Levels of a potential that changes its power, bounded by its classical partition function

In the continuum in three dimensions, H = −∇² + V(r) (ħ = 1, mass ½), with V(r) = 0.5√(1 + r). Bound the lowest level E for ℓ = 0, 1, 2, 3, 4, 6 and 9, from integrals of the Boltzmann factor e^(−tV). Errors, in brackets, are relative to the kinetic energy.

Bounds are rounded outwards (lower ones down, upper ones up). Errors come from the printed numbers, unless stated otherwise.

Dividing out r^ℓ makes each of these levels a ground state in D = 3 + 2ℓ dimensions. There the classical partition function is Z = cJ/t^(D/2), with J = ∫r^(D−1) e^(−tV) dr and c = 2^(1−D)/Γ(D/2). Golden–Thompson gives e^(−tE) ≤ Z for every t (Symanzik's bound). One can instead bound the kinetic energy by the density's entropy (log-Sobolev), and then use Gibbs' variational principle. That raises the bound to E ≥ (D ln(e/2) − ln Z)/t, which is exact for an oscillator. For comparison, Hardy's inequality gives E ≥ min[V + 0.25(D − 2)²/r²]. From above, ψ = e^(−tV/2) has the energy ⟨V⟩ + 0.25t²⟨V′²⟩, where V′ = 0.25/√(1 + r). Integrals are enclosed in interval arithmetic, and errors are measured from the middle of a validated node count's interval.

For ℓ = 0, D = 3, c = 1/(2√π) and 1.1944 < E < 1.1945, with a kinetic energy near 0.188.
- Hardy's inequality gives the minimum of V + 0.25/r², at r ≈ 1.5, so E ≥ 0.901 (156%).
- Symanzik, at t = 9.6: J ≈ 0.003616 and ln Z ≈ −10.281, so E ≥ 1.070 (66%).
- Log-Sobolev, at t = 8.3: J ≈ 0.012445, so tE is at least about 0.9206 + 8.8263, and E ≥ 1.174 (11%). Numerically, Gibbs' step causes 85% of the unrounded error.
- The trial state, at t = 7.3: ⟨V⟩ ≈ 1.0729 and ⟨V′²⟩ ≈ 0.0168753, so E ≤ 1.298 (55%).

The log-Sobolev bound in the other sectors:
ℓ | c | t | J | ln Z | lower
1 | 1/(12√π) | 10.5 | 0.012176 | −13.3440 | 1.416 (8.1%)
2 | 1/(120√π) | 12 | 0.045305 | −17.1514 | 1.608 (6.3%)
3 | 1/(1680√π) | 14 | 0.11538 | −22.0342 | 1.771 (4.9%)
4 | 1/(30240√π) | 16 | 0.33361 | −27.2363 | 1.913 (4.3%)
6 | 1/(17297280√π) | 19 | 18.785 | −36.3887 | 2.157 (3.4%)
9 | 1/(670442572800√π) | 23 | 39975 | −50.1302 | 2.459 (2.6%)

The other two lower bounds, the trial state's upper bound, and the true level with its uncertified kinetic energy:
ℓ | Hardy | Symanzik | trial state | E between | ⟨T⟩
1 | 1.243 (79%) | 1.280 (64%) | 1.526 (37%) | 1.4356 and 1.4357 | 0.244
2 | 1.474 (53%) | 1.446 (63%) | 1.708 (29%) | 1.6260 and 1.6261 | 0.287
3 | 1.659 (40%) | 1.588 (62%) | 1.861 (23%) | 1.7869 and 1.7870 | 0.323
4 | 1.816 (32%) | 1.712 (61%) | 1.994 (19%) | 1.9280 and 1.9281 | 0.353
6 | 2.078 (23%) | 1.926 (60%) | 2.228 (14%) | 2.1706 and 2.1707 | 0.406
9 | 2.396 (16%) | 2.191 (60%) | 2.520 (10%) | 2.4712 and 2.4713 | 0.469

Hardy beats Symanzik for ℓ = 2, 3, 4, 6 and 9, but never beats log-Sobolev here.